A spin-1 Coulomb problem with Rashba coupling, in a Zeeman field

In effective atomic units, H = ½p² + 1.5(S_xp_y − S_yp_x) − ½S_z − 1/r, with spin-1 matrices S. Enclose E, the second level with J_z = L_z + S_z = 1, in the 2D continuum.

Bounds, including intermediate ones, are rounded outwards (lower ones down, upper ones up), and each ε up to which W ≥ 0 is proved is rounded down. Gaps and percentages come from the printed numbers.

Without the attraction, H₀ has the lowest band ½p² − √((1.5p_y)² + (1.5p_x)² + 0.5²). At its minimum the spin makes an angle with the field whose cosine is 2/9, and the energy is E₀ = −1.5²/2 − 0.5²/4.5 = −85/72.

Giving 0.155p² to the attraction puts its second level in this sector, n = 3/2, at −(2/9)/0.31. Then the band of H₀ − 0.155p² starts at −1.5²/1.38 − 0.69·0.5²/4.5 ≥ −1.6688. Together, E ≥ −2.3857.

To prove E ≥ ε, show that H − ε has at most one negative eigenvalue. For a share t of the kinetic energy, write H − ε = [t(p² + λ²)/2 − 1/r] + W. The bracket is diagonal in the Sturmians, which are Coulomb functions with the common exponent λ and ⟨1/r⟩ = 1. Its entries are tλn − 1, with n = radial nodes + |m| + ½, so only the first few are negative. If W ≥ 0, then W ≥ WP(PWP)⁻¹PW for any projector P (Aronszajn), and with P on a few Sturmians that leaves a finite matrix.

Now P takes all Sturmians with n ≤ N. The upper bound is Rayleigh–Ritz's in the same shells, with its own λ, and both are checked in interval arithmetic.
N | functions | λ | t | lower | upper | gap/binding | seconds, given λ
3/2 | 3 | 1.9 | 0.25 | −2.00 | −0.72 | 3.4 | 0.01
5/2 | 6 | 1.6 | 0.23 | −1.83 | −1.12 | 1.9 | 0.009
9/2 | 12 | 1.6 | 0.17 | −1.636 | −1.474 | 0.44 | 0.01
13/2 | 18 | 1.6 | 0.15 | −1.571 | −1.536 | 0.094 | 0.009
19/2 | 27 | 1.6 | 0.146 | −1.5531 | −1.5505 | 0.0070 | 0.01
27/2 | 39 | 1.6 | 0.146 | −1.551800 | −1.551742 | 1.6e-4 | 0.01
39/2 | 57 | 1.6 | 0.146 | −1.55177267 | −1.55177251 | 4.3e-7 | 0.02
The binding energy obeys 0.37121695 ≤ E₀ − E ≤ 0.37121712, and relative gaps use its lower end. The earlier lower bound falls short of the best upper one by 225% (shared kinetic energy).

At N = 27/2 and λ = 1.6, a small t leaves more Sturmians with tλn < 1, and a large t makes W ≥ 0 fail sooner:
t | 1/(tλ) | W ≥ 0 is proved up to ε = | lower
0.01 | 62.5 | −1.2042 | none found
0.04 | 15.6 | −1.2765 | none found
0.08 | 7.81 | −1.3764 | −1.55198
0.146 | 4.28 | −1.5517 | −1.551800
0.29 | 2.16 | −1.9952 | −1.996

The best Ritz function's moments (uncertified) are ⟨1/r⟩ ≈ 0.638, ⟨r⟩ ≈ 2.08, ⟨S_xp_y − S_yp_x⟩ ≈ −1.42 and ⟨S_z⟩ ≈ 0.342. The weights of abs(m) = 0, 1 and 2 are 0.45996, 0.42177 and 0.11827.

Other levels, bounded the same way:
sector | level | lower | upper | level − E ≥ | ≤
J_z = 0 | 1 | −3.84426 | −3.84403 | −2.29249 | −2.29225
J_z = 2 | 1 | −1.85702 | −1.85700 | −0.30525 | −0.30522
J_z = −1 | 1 | −2.97249 | −2.97248 | −1.42072 | −1.42070
J_z = 1 | 1 | −3.58286 | −3.58285 | −2.03109 | −2.03107

Varying the Zeeman field:
Zeeman field | E₀ | binding at least | at most
0 | −1.125 | 0.32686 | 0.32687
0.25 | −41/36 | 0.34495 | 0.34496
0.5 | −85/72 | 0.37121 | 0.37122
1 | −97/72 | 0.43831 | 0.43832
2 | −145/72 | 0.50430 | 0.50431